# Aronszajn's intermediate Hamiltonians, which keep a few squares of a positive perturbation: 4 electrons in 4 orbitals of triplet acrolein with its H5–C1–C2–C3 dihedral at 180°

Triplet acrolein (C₃H₄O, SMILES C=CC=O, with its heavy atoms numbered from the left), turned about its C1–C2 bond so that the dihedral H5–C1–C2–C3 is 180° (from 171°). Bond lengths in Å: C1–C2 1.37; C2–C3 1.40. We keep 4 electrons in 4 localized ROHF/6-31G orbitals of the triplet, and freeze the other 26. Filled in the mean field: 1 = π(C1–C2). Half filled: 2 = p(O), 3 = p(C1) − p(C3). Empty: 4 = π*(C1–C2–C3). The exchange integrals (pq|pq) listed below are rounded up, to keep the repulsion positive.

H = Σ h_pq E_pq + ½ Σ (pq|rs) (E_pq E_rs − δ_qr E_ps), where E_pq = a†_p↑ a_q↑ + a†_p↓ a_q↓. It is defined by these rounded integrals, in units of 5 millihartree, with h_pq = h_qp and (pq|rs) = (qp|rs) = (rs|pq). Any others are zero.
h11 = −265, h22 = −274, h33 = −232, h44 = −195, h13 = 16, h14 = 13, h34 = 7
(11|11) = 83, (11|22) = 41, (11|33) = 64, (11|44) = 84, (22|22) = 150, (22|33) = 66, (22|44) = 48, (33|33) = 77, (33|44) = 69, (44|44) = 90
(13|13) = 15, (14|14) = 21, (23|23) = 2, (34|34) = 19
(11|13) = 4, (11|14) = −9, (11|34) = 9, (22|13) = −12, (22|14) = −1, (22|34) = −18, (33|13) = −8, (33|14) = 4, (33|34) = −10, (44|13) = 1, (44|14) = −10, (44|34) = 5
(13|14) = 7, (13|34) = 15, (14|34) = 2

Proved bounds are rounded outwards, and the gaps between them come from the printed numbers. Means, estimates and other approximate numbers below are rounded one at a time, so a list of them can miss its exact total in the last digit, and one that shows as zero may just be small.

Let E be the lowest energy of 4 electrons in a triplet. The plan is to write H = B + V, where B's spectrum is known and V is positive, and then to keep just enough of V. We use the whole space to decide what to keep. But the proof needs V's action on only a few states, so it also works when there are infinitely many, provided that B has only finitely many levels, and no continuum, below E. Write n1 = E_11, T12 = E_12 + E_21 and so on.

## A trial state

H is small enough to diagonalize numerically, so we use the ground state and its energy to choose a short trial state, allowing up to nine configurations and 30 determinants in all. For an upper bound, mix these configurations, where |2↑↑0⟩ means a†_1↑ a†_1↓ a†_2↑ a†_3↑ acting on the vacuum, and so on:
φ1 = |2↑↑0⟩
φ2 = |↑↑↑↓⟩ − 2|↑↑↓↑⟩ + |↓↑↑↑⟩
φ3 = |0↑↑2⟩
φ4 = |0↑2↑⟩
φ5 = |↑↑20⟩
φ6 = |2↑0↑⟩
The determinant |2↑↑0⟩ has the energy −2·265 − 274 − 232 + 83 + 2·41 + 2·64 + 66 − 15 − 2 = −694. By the Slater–Condon rules, the lower triangle of ⟨φi|H + 694|φj⟩ is
φ1: 0
φ2: 45, 572
φ3: 21, −45, 167
φ4: −7, −15, 16, 135
φ5: 0, −57, 2, −5, 52
φ6: 0, 27, −7, 15, 15, 55
Take ψ = 100 φ1 − 9 φ2 − 15 φ3 + 5 φ4 − 9 φ5 + 3 φ6. Then ⟨ψ|H + 694|ψ⟩ = −81643 and ⟨ψ|ψ⟩ = 10826, so E ≤ −694 − 81643/10826 ≤ −701.54.

## Choosing the solvable part

Taking V to be the whole repulsion would leave a lowest energy of about −1050, which is far too low. So put only the repulsion of the density's fluctuation into V. That is ½ Σ (pq|rs) δE_pq δE_rs, with each δE measured from its mean in φ1, and an exact Cholesky factorization shows that it is a sum of squares. What it leaves of H is
−555.5 − 53.5 n1 − 52 n2 − 17.5 n3 + 25 n4 + 5 T13 − 4 T34
Squaring a_p ± a_q and its adjoint bounds each ±T_pq by n_p + n_q, by 4 − n_p − n_q, and so by 2. Use the first if φ1 has fewer than two electrons in p and q, the second if it has more, and otherwise 2. Putting those squares into V too leaves
B = −575.5 − 48.5 n1 − 52 n2 − 16.5 n3 + 21 n4

From here on, measure energies from −694, so that the upper bound from ψ is −7.54. With the occupations written in a row, the lowest of B's 15 triplet levels are
−50.5 for 1210, −47 for 2110, −15 for 1120, −13 for 1201, −9.5 for 2101, 19 for 0211, 22.5 for 1111 (three states), 26 for 2011
Each square that we keep will have rank one, so adding it to B can lift only one level past a given energy. So a tight bound needs a square for each level of B below E. If no level lies between E and the energy of ψ, that is five squares.

## Keeping one square

Since V = H − B is positive, the Cauchy–Schwarz inequality gives V ≥ V|ψ⟩⟨ψ|V/⟨ψ|V|ψ⟩. More generally, for several states u,
V ≥ Σ V|u_j⟩ (S⁻¹)_jk ⟨u_k|V, with S_jk = ⟨u_j|V|u_k⟩,
because the difference is (1 − R)† V (1 − R), for R = Σ |u_j⟩ (S⁻¹)_jk ⟨u_k|V. Call B plus the right-hand side H′. It acts on each u just as H does, so it is best to start with a good trial state.
For the normalized ψ, V has a mean of about 32.9, and Vψ has a length of about 41.0, with 85% of its weight on 2110, 11% on 0112 and 2.9% on 1111, leaving out any smaller parts.

The lowest levels of H′ are now about −50.50, −15.10 and −13.00. In its lowest state, the part of V that has been left out has a mean of about 110.50.

## The second square

Let w be the lowest state of H′, normalized, and V′ the part of V that is left out. Adding a state χ to the u raises the energy of w by ⟨χ|V′|w⟩²/⟨χ|V′|χ⟩, but the lowest level can't rise past the present second one. For each new square, we evaluate that formula for every configuration of up to six determinants that the u don't already span. The leading candidates are those in the top three, either by that formula or by their weight in w. Here are the leading candidates out of 15 configurations, with computed values.

|2↑↑0⟩: weight 0.000 in w, raises its energy by 0.00, new lowest level −50.50
|2↑0↑⟩: weight 0.000 in w, raises its energy by 0.00, new lowest level −50.50
|↑2↑0⟩: weight 1.000 in w, raises its energy by 110.50, new lowest level −16.00
|↑20↑⟩: weight 0.000 in w, raises its energy by 8.10, new lowest level −48.23

Take χ1 = |↑2↑0⟩. For the normalized χ1, V has a mean of about 110.5, and Vχ1 has a length of about 113.8, with 94% of its weight on 1210 and 5.6% on 1201, leaving out any smaller parts.

The lowest levels of H′ are now about −16.00, −15.10 and −9.50. In its lowest state, the part of V that has been left out has a mean of about 74.05.

## The third square

|2↑↑0⟩: weight 0.000 in w, raises its energy by 0.00, new lowest level −16.00
|2↑0↑⟩: weight 0.000 in w, raises its energy by 0.00, new lowest level −16.00
|↑20↑⟩: weight 0.888 in w, raises its energy by 74.05, new lowest level −15.10
|↑02↑⟩: weight 0.000 in w, raises its energy by 0.04, new lowest level −15.98
|02↑↑⟩: weight 0.000 in w, raises its energy by 0.57, new lowest level −15.87

Take χ2 = |↑20↑⟩. For the normalized χ2, V has a mean of about 90.0, and Vχ2 has a length of about 94.4, with 91% of its weight on 1201 and 8.2% on 1210, leaving out any smaller parts.

The lowest levels of H′ are now about −15.10, −9.50 and −7.57. In its lowest state, the part of V that has been left out has a mean of about 66.91.

## The fourth square

|2↑↑0⟩: weight 0.016 in w, raises its energy by 0.45, new lowest level −14.87
|↑↑20⟩: weight 0.983 in w, raises its energy by 66.90, new lowest level −9.80
2|↑↑↓↑⟩ − |↑↓↑↑⟩ − |↓↑↑↑⟩: weight 0.000 in w, raises its energy by 5.25, new lowest level −13.50
|↑↑02⟩: weight 0.000 in w, raises its energy by 4.57, new lowest level −13.14

Take χ3 = |↑↑20⟩. For the normalized χ3, V has a mean of about 67.0, and Vχ3 has a length of about 75.2, with 79% of its weight on 1120, 9.8% on 1111, 6.4% on 1102 and 4.0% on 2101, leaving out any smaller parts.

The lowest levels of H′ are now about −9.80, −7.59 and 17.29. In its lowest state, the part of V that has been left out has a mean of about 57.09.

## The fifth square

|2↑↑0⟩: weight 0.002 in w, raises its energy by 0.03, new lowest level −9.78
|2↑0↑⟩: weight 0.941 in w, raises its energy by 57.07, new lowest level −7.59
2|↑↑↓↑⟩ − |↑↓↑↑⟩ − |↓↑↑↑⟩: weight 0.000 in w, raises its energy by 3.13, new lowest level −8.79
|0↑2↑⟩: weight 0.000 in w, raises its energy by 3.11, new lowest level −8.49
|0↑↑2⟩: weight 0.000 in w, raises its energy by 0.72, new lowest level −9.43

Take χ4 = |2↑0↑⟩. For the normalized χ4, V has a mean of about 64.5, and Vχ4 has a length of about 69.6, with 86% of its weight on 2101, 4.6% on 0121, 4.6% on 1120 and 2.8% on 1111, leaving out any smaller parts.

The lowest levels of H′ are now about −7.59, 11.25 and 18.02. In its lowest state, the part of V that has been left out has a mean of about 0.10.
The lowest level is now within about 12% of the upper bound, which is our rule for stopping.

## Proving the bound

Completing squares in two different orders shows that the number of levels of H′ below L is the number of levels of B below L, less the number of negative eigenvalues of the Weinstein–Aronszajn matrix
W_jk = S_jk + ⟨u_j|V (B − L)⁻¹ V|u_k⟩.
Take L = −7.6, which has five levels of B below it. With the states as written, and not normalized, the lower triangle of W is about
ψ: −299
χ1: 0, −309
χ2: 0, 493, −1424
χ3: 367, 0, 0, −634
χ4: 443, 0, 0, −641, −2146
Gaussian elimination in exact arithmetic, on the unrounded matrix, gives pivots of about −299, −309, −639, −184 and −1438, of which five are negative. So H′ has no level below L, and E ≥ −694 − 7.6 = −701.6.

## Result

So −701.60 ≤ E ≤ −701.54 is proved for this Hamiltonian. The window is 0.06 wide (about 0.30 millihartree), against the 7.54 by which the upper bound lies below the mean-field determinant. Diagonalizing in floating point gives E ≈ −701.56, which isn't part of the proof.

# The same method for one C–C π bond and two unpaired electrons of triplet acrolein with its H5–C1–C2–C3 dihedral at 95°

Triplet acrolein (C₃H₄O, SMILES C=CC=O, with its heavy atoms numbered from the left), turned about its C1–C2 bond so that the dihedral H5–C1–C2–C3 is 95° (from 171°). Bond lengths in Å: C2–C3 1.40. We keep 4 electrons in 4 localized ROHF/6-31G orbitals of the triplet, and freeze the other 26. Filled in the mean field: 1 = π(C2–C3). Half filled: 2 = p(O), 3 = p(C1). Empty: 4 = π*(C2–C3). The exchange integrals (pq|pq) listed below are rounded up, to keep the repulsion positive.

H = Σ h_pq E_pq + ½ Σ (pq|rs) (E_pq E_rs − δ_qr E_ps), where E_pq = a†_p↑ a_q↑ + a†_p↓ a_q↓. It is defined by these rounded integrals, in units of 5 millihartree, with h_pq = h_qp and (pq|rs) = (qp|rs) = (rs|pq). Any others are zero.
h11 = −275, h22 = −266, h33 = −211, h44 = −219, h23 = −3, h34 = −2
(11|11) = 90, (11|22) = 54, (11|33) = 53, (11|44) = 90, (22|22) = 150, (22|33) = 31, (22|44) = 66, (33|33) = 107, (33|44) = 52, (44|44) = 97
(12|12) = 1, (13|13) = 1, (14|14) = 27, (23|23) = 1, (24|24) = 1, (34|34) = 1
(11|13) = −1, (11|14) = 3, (22|12) = −1, (22|13) = −1, (22|14) = −12, (22|23) = 1, (22|34) = 1, (33|13) = 2, (33|14) = 9, (33|23) = 1, (33|34) = −1, (44|13) = −1, (44|14) = −4, (44|34) = 1
(13|14) = 1, (14|34) = −1

Let E be the lowest energy of 4 electrons in a triplet.

## A trial state

H is small enough to diagonalize numerically, so we use the ground state and its energy to choose a short trial state, allowing up to nine configurations and 30 determinants in all. For an upper bound, mix these configurations, where |2↑↑0⟩ means a†_1↑ a†_1↓ a†_2↑ a†_3↑ acting on the vacuum, and so on:
φ1 = |2↑↑0⟩
φ2 = |0↑↑2⟩
φ3 = |2↑0↑⟩
φ4 = |↑↑↑↓⟩ − |↓↑↑↑⟩
The determinant |2↑↑0⟩ has the energy −2·275 − 266 − 211 + 90 + 2·54 + 2·53 + 31 − 1 − 1 − 1 = −695. By the Slater–Condon rules, the lower triangle of ⟨φi|H + 695|φj⟩ is
φ1: 0
φ2: 27, 141
φ3: −2, −1, 75
φ4: 0, −14, 1, 188
Take ψ = 100 φ1 − 19 φ2 + 2 φ3 − φ4. Then ⟨ψ|H + 695|ψ⟩ = −52471 and ⟨ψ|ψ⟩ = 10367, so E ≤ −695 − 52471/10367 ≤ −700.06.

## Choosing the solvable part

Taking V to be the whole repulsion would leave a lowest energy of about −1036, which is far too low. So put only the repulsion of the density's fluctuation into V. That is ½ Σ (pq|rs) δE_pq δE_rs, with each δE measured from its mean in φ1, and an exact Cholesky factorization shows that it is a sum of squares. What it leaves of H is
−553.5 − 47.5 n1 − 53.5 n2 − 22 n3 + 16 n4 − 0.5 T12 − T13 + 3.5 T14 − 2 T23 − 2.5 T34
Squaring a_p ± a_q and its adjoint bounds each ±T_pq by n_p + n_q, by 4 − n_p − n_q, and so by 2. Use the first if φ1 has fewer than two electrons in p and q, the second if it has more, and otherwise 2. Putting those squares into V too leaves
B = −570.5 − 46 n1 − 53 n2 − 23.5 n3 + 13.5 n4

From here on, measure energies from −695, so that the upper bound from ψ is −5.06. With the occupations written in a row, the lowest of B's 15 triplet levels are
−51 for 1210, −44 for 2110, −21.5 for 1120, −14 for 1201, −7 for 2101, 8.5 for 0211, 15.5 for 1111 (three states), 22.5 for 2011
Each square that we keep will have rank one, so adding it to B can lift only one level past a given energy. So a tight bound needs a square for each level of B below E. If no level lies between E and the energy of ψ, that is five squares.

## Keeping one square

For the normalized ψ, V has a mean of about 34.8, and Vψ has a length of about 40.8, with 87% of its weight on 2110 and 12% on 0112, leaving out any smaller parts.

The lowest levels of H′ are now about −51.00, −21.50 and −14.00. In its lowest state, the part of V that has been left out has a mean of about 97.93.

## The second square

Here are the leading candidates out of 15 configurations, with computed values.

|2↑↑0⟩: weight 0.000 in w, raises its energy by 0.01, new lowest level −50.99
|↑2↑0⟩: weight 1.000 in w, raises its energy by 97.93, new lowest level −21.51
|↑↑20⟩: weight 0.000 in w, raises its energy by 0.01, new lowest level −50.99
|02↑↑⟩: weight 0.000 in w, raises its energy by 1.91, new lowest level −50.36
|0↑↑2⟩: weight 0.000 in w, raises its energy by 0.01, new lowest level −50.99

Take χ1 = |↑2↑0⟩. For the normalized χ1, V has a mean of about 98.0, and Vχ1 has a length of about 99.2, with 98% of its weight on 1210 and 2.3% on 0211, leaving out any smaller parts.

The lowest levels of H′ are now about −21.51, −14.01 and −7.02. In its lowest state, the part of V that has been left out has a mean of about 79.46.

## The third square

|2↑↑0⟩: weight 0.000 in w, raises its energy by 0.02, new lowest level −21.49
|↑↑20⟩: weight 1.000 in w, raises its energy by 79.46, new lowest level −14.01
2|↑↑↓↑⟩ − |↑↓↑↑⟩ − |↓↑↑↑⟩: weight 0.000 in w, raises its energy by 0.27, new lowest level −21.38
|02↑↑⟩: weight 0.000 in w, raises its energy by 0.00, new lowest level −21.51
|0↑2↑⟩: weight 0.000 in w, raises its energy by 0.42, new lowest level −21.33

Take χ2 = |↑↑20⟩. For the normalized χ2, V has a mean of about 79.5, and Vχ2 has a length of about 79.8, with 99% of its weight on 1120, leaving out any smaller parts.

The lowest levels of H′ are now about −14.01, −7.02 and −5.15. In its lowest state, the part of V that has been left out has a mean of about 133.96.

## The fourth square

|2↑↑0⟩: weight 0.000 in w, raises its energy by 0.00, new lowest level −14.01
|↑20↑⟩: weight 1.000 in w, raises its energy by 133.96, new lowest level −7.02
|↑↓↑↑⟩ − |↓↑↑↑⟩: weight 0.000 in w, raises its energy by 0.05, new lowest level −13.99
2|↑↑↓↑⟩ − |↑↓↑↑⟩ − |↓↑↑↑⟩: weight 0.000 in w, raises its energy by 0.19, new lowest level −13.92
|02↑↑⟩: weight 0.000 in w, raises its energy by 0.05, new lowest level −14.00

Take χ3 = |↑20↑⟩. For the normalized χ3, V has a mean of about 134.0, and Vχ3 has a length of about 134.1, with 99.9% of its weight on 1201, leaving out any smaller parts.

The lowest levels of H′ are now about −7.02, −5.15 and 5.40. In its lowest state, the part of V that has been left out has a mean of about 80.87.

## The fifth square

|2↑↑0⟩: weight 0.009 in w, raises its energy by 1.44, new lowest level −6.19
|2↑0↑⟩: weight 0.991 in w, raises its energy by 80.86, new lowest level −5.18
|↑↑02⟩: weight 0.000 in w, raises its energy by 1.65, new lowest level −6.43
|0↑↑2⟩: weight 0.000 in w, raises its energy by 0.01, new lowest level −7.01

Take χ4 = |2↑0↑⟩. For the normalized χ4, V has a mean of about 82.0, and Vχ4 has a length of about 83.2, with 97% of its weight on 2101 and 2.4% on 1102, leaving out any smaller parts.

The lowest levels of H′ are now about −5.18, 5.40 and 15.28. In its lowest state, the part of V that has been left out has a mean of about 0.26.
The lowest level is now within about 12% of the upper bound, which is our rule for stopping.

## Proving the bound

Take L = −5.19, which has five levels of B below it. With the states as written, and not normalized, the lower triangle of W is about
ψ: −883
χ1: −214, −95.4
χ2: −85.6, −6.01, −306
χ3: −17.0, 14.2, −0.268, −1904
χ4: 1018, 0.165, 0.277, −59.8, −3629
Gaussian elimination in exact arithmetic, on the unrounded matrix, gives pivots of about −883, −44, −293, −1896 and −936, of which five are negative. So H′ has no level below L, and E ≥ −695 − 5.19 = −700.19.

## Result

So −700.19 ≤ E ≤ −700.06 is proved for this Hamiltonian. The window is 0.13 wide (about 0.65 millihartree), against the 5.06 by which the upper bound lies below the mean-field determinant. Diagonalizing in floating point gives E ≈ −700.11, which isn't part of the proof.

# The same method for 4 electrons in 4 orbitals of triplet methylnitrene with its C–H5 bond stretched to 2.55 Å

Triplet methylnitrene (CH₃N, SMILES C[N]), with its C–H5 bond stretched from 1.10 to 2.55 Å. Its heavy atoms lie in the xy plane. Bond lengths in Å: C–N 1.35. We keep 4 electrons in 4 localized ROHF/cc-pVDZ orbitals of the triplet, and freeze the other 12. Filled in the mean field: 1 = π(C–N). Half filled: 2 = s(H5), 3 = pz(N). Empty: 4 = π*(C–N). The exchange integrals (pq|pq) listed below are rounded up, to keep the repulsion positive.

H = Σ h_pq E_pq + ½ Σ (pq|rs) (E_pq E_rs − δ_qr E_ps), where E_pq = a†_p↑ a_q↑ + a†_p↓ a_q↓. It is defined by these rounded integrals, in millihartree, with h_pq = h_qp and (pq|rs) = (qp|rs) = (rs|pq). Any others are zero.
h11 = −1568, h22 = −1053, h33 = −1548, h44 = −1317, h12 = −33, h14 = 118, h24 = 67
(11|11) = 474, (11|22) = 203, (11|33) = 457, (11|44) = 491, (22|22) = 616, (22|33) = 167, (22|44) = 204, (33|33) = 659, (33|44) = 487, (44|44) = 535
(12|12) = 10, (13|13) = 17, (14|14) = 158, (23|23) = 1, (24|24) = 10, (34|34) = 19
(11|12) = 31, (11|14) = −19, (11|24) = −24, (22|12) = −40, (22|14) = 26, (22|24) = 44, (33|12) = 42, (33|14) = −137, (33|24) = −39, (44|12) = 33, (44|14) = −22, (44|24) = −27
(12|14) = −17, (12|24) = −7, (13|23) = 3, (13|34) = −16, (14|24) = 21, (23|34) = −3

Let E be the lowest energy of 4 electrons in a triplet.

## A trial state

H is small enough to diagonalize numerically, so we use the ground state and its energy to choose a short trial state, allowing up to nine configurations and 30 determinants in all. For an upper bound, mix these configurations, where |2↑↑0⟩ means a†_1↑ a†_1↓ a†_2↑ a†_3↑ acting on the vacuum, and so on:
φ1 = |2↑↑0⟩
φ2 = |0↑↑2⟩
φ3 = |↑↑↑↓⟩ − |↑↑↓↑⟩ − |↑↓↑↑⟩ + |↓↑↑↑⟩
φ4 = |↑0↑2⟩
φ5 = |02↑↑⟩
φ6 = |20↑↑⟩
The determinant |2↑↑0⟩ has the energy −2·1568 − 1053 − 1548 + 474 + 2·203 + 2·457 + 167 − 10 − 17 − 1 = −3804. By the Slater–Condon rules, the lower triangle of ⟨φi|H + 3804|φj⟩ is
φ1: 0
φ2: 158, 623
φ3: −46, 46, 672
φ4: −21, 51, 40, 808
φ5: −17, 45, 38, −7, 648
φ6: 0, −17, −140, −60, 10, 466
Take ψ = 100 φ1 − 25 φ2 + 7 φ3 + 4 φ4 + 4 φ5 + φ6. Then ⟨ψ|H + 3804|ψ⟩ = −471401 and ⟨ψ|ψ⟩ = 10854, so E ≤ −3804 − 471401/10854 ≤ −3847.4.

## Choosing the solvable part

Taking V to be the whole repulsion would leave a lowest energy of about −6069, which is far too low. So put only the repulsion of the density's fluctuation into V. That is ½ Σ (pq|rs) δE_pq δE_rs, with each δE measured from its mean in φ1, and an exact Cholesky factorization shows that it is a sum of squares. What it leaves of H is
−3072.5 − 289.5 n1 − 182.5 n2 − 156 n3 − 5 n4 + 23.5 T12 + T14 + 25.5 T24
Squaring a_p ± a_q and its adjoint bounds each ±T_pq by n_p + n_q, by 4 − n_p − n_q, and so by 2. Use the first if φ1 has fewer than two electrons in p and q, the second if it has more, and otherwise 2. Putting those squares into V too leaves
B = −3168.5 − 266 n1 − 184.5 n2 − 156 n3 − 30.5 n4

From here on, measure energies from −3804, so that the upper bound from ψ is −43.4. With the occupations written in a row, the lowest of B's 15 triplet levels are
−237 for 2110, −155.5 for 1210, −127 for 1120, −111.5 for 2101, −83 for 2011, −30 for 1201, −1.5 for 1111 (three states), 27 for 1021
Each square that we keep will have rank one, so adding it to B can lift only one level past a given energy. So a tight bound needs a square for each level of B below E. If no level lies between E and the energy of ψ, that is five squares.

## Keeping one square

For the normalized ψ, V has a mean of about 161, and Vψ has a length of about 196, with 89% of its weight on 2110 and 11% on 0112, leaving out any smaller parts.

The lowest levels of H′ are now about −155.6, −127.0 and −111.5. In its lowest state, the part of V that has been left out has a mean of about 521.8.

## The second square

Here are the leading candidates out of 15 configurations, with computed values.

|2↑↑0⟩: weight 0.003 in w, raises its energy by 2.1, new lowest level −154.5
|↑2↑0⟩: weight 0.997 in w, raises its energy by 521.7, new lowest level −127.0
|↑↓↑↑⟩ − |↓↑↑↑⟩: weight 0.000 in w, raises its energy by 16.3, new lowest level −151.0
3|↑↑↑↓⟩ − |↑↑↓↑⟩ − |↑↓↑↑⟩ − |↓↑↑↑⟩: weight 0.000 in w, raises its energy by 8.7, new lowest level −153.3
|0↑↑2⟩: weight 0.000 in w, raises its energy by 0.7, new lowest level −155.3

Take χ1 = |↑2↑0⟩. For the normalized χ1, V has a mean of about 523, and Vχ1 has a length of about 533, with 96% of its weight on 1210 and 2.5% on 1111, leaving out any smaller parts.

The lowest levels of H′ are now about −127.0, −111.5 and −83.1. In its lowest state, the part of V that has been left out has a mean of about 296.0.

## The third square

|2↑↑0⟩: weight 0.000 in w, raises its energy by 0.0, new lowest level −127.0
|2↑0↑⟩: weight 0.000 in w, raises its energy by 0.9, new lowest level −127.0
|↑↑20⟩: weight 1.000 in w, raises its energy by 296.0, new lowest level −111.5
|↑↑02⟩: weight 0.000 in w, raises its energy by 1.0, new lowest level −126.8
|0↑2↑⟩: weight 0.000 in w, raises its energy by 30.9, new lowest level −116.3

Take χ2 = |↑↑20⟩. For the normalized χ2, V has a mean of about 296, and Vχ2 has a length of about 316, with 88% of its weight on 1120 and 11% on 0121, leaving out any smaller parts.

The lowest levels of H′ are now about −111.5, −83.1 and −44.4. In its lowest state, the part of V that has been left out has a mean of about 295.5.

## The fourth square

|2↑0↑⟩: weight 0.997 in w, raises its energy by 295.5, new lowest level −83.1
|↑↑02⟩: weight 0.000 in w, raises its energy by 28.8, new lowest level −101.3
|↑02↑⟩: weight 0.000 in w, raises its energy by 0.0, new lowest level −111.5
|0↑2↑⟩: weight 0.000 in w, raises its energy by 1.5, new lowest level −111.0

Take χ3 = |2↑0↑⟩. For the normalized χ3, V has a mean of about 298, and Vχ3 has a length of about 316, with 89% of its weight on 2101 and 11% on 1102, leaving out any smaller parts.

The lowest levels of H′ are now about −83.1, −44.4 and −30.2. In its lowest state, the part of V that has been left out has a mean of about 547.3.

## The fifth square

|2↑↑0⟩: weight 0.003 in w, raises its energy by 0.3, new lowest level −83.0
|20↑↑⟩: weight 0.997 in w, raises its energy by 547.3, new lowest level −44.5
|↑↓↑↑⟩ − |↓↑↑↑⟩: weight 0.000 in w, raises its energy by 34.7, new lowest level −76.4
|↑0↑2⟩: weight 0.000 in w, raises its energy by 5.6, new lowest level −81.6
|0↑↑2⟩: weight 0.000 in w, raises its energy by 0.6, new lowest level −82.8

Take χ4 = |20↑↑⟩. For the normalized χ4, V has a mean of about 549, and Vχ4 has a length of about 560, with 96% of its weight on 2011 and 2.6% on 1111, leaving out any smaller parts.

The lowest levels of H′ are now about −44.5, −30.2 and −9.2. In its lowest state, the part of V that has been left out has a mean of about 3.3.
The lowest level is now within about 12% of the upper bound, which is our rule for stopping.

## Proving the bound

Take L = −44.6, which has five levels of B below it. With the states as written, and not normalized, the lower triangle of W is about
ψ: −3112
χ1: 1419, −1746
χ2: 0, 0, −690
χ3: 0, 0, 139, −958
χ4: 2259, 278, 0, 0, −7091
Gaussian elimination in exact arithmetic, on the unrounded matrix, gives pivots of about −3112, −1099, −690, −930 and −3894, of which five are negative. So H′ has no level below L, and E ≥ −3804 − 44.6 = −3848.6.

## Result

So −3848.6 ≤ E ≤ −3847.4 is proved for this Hamiltonian. The window is 1.2 millihartree wide, against the 43.4 by which the upper bound lies below the mean-field determinant. Diagonalizing in floating point gives E ≈ −3847.7, which isn't part of the proof.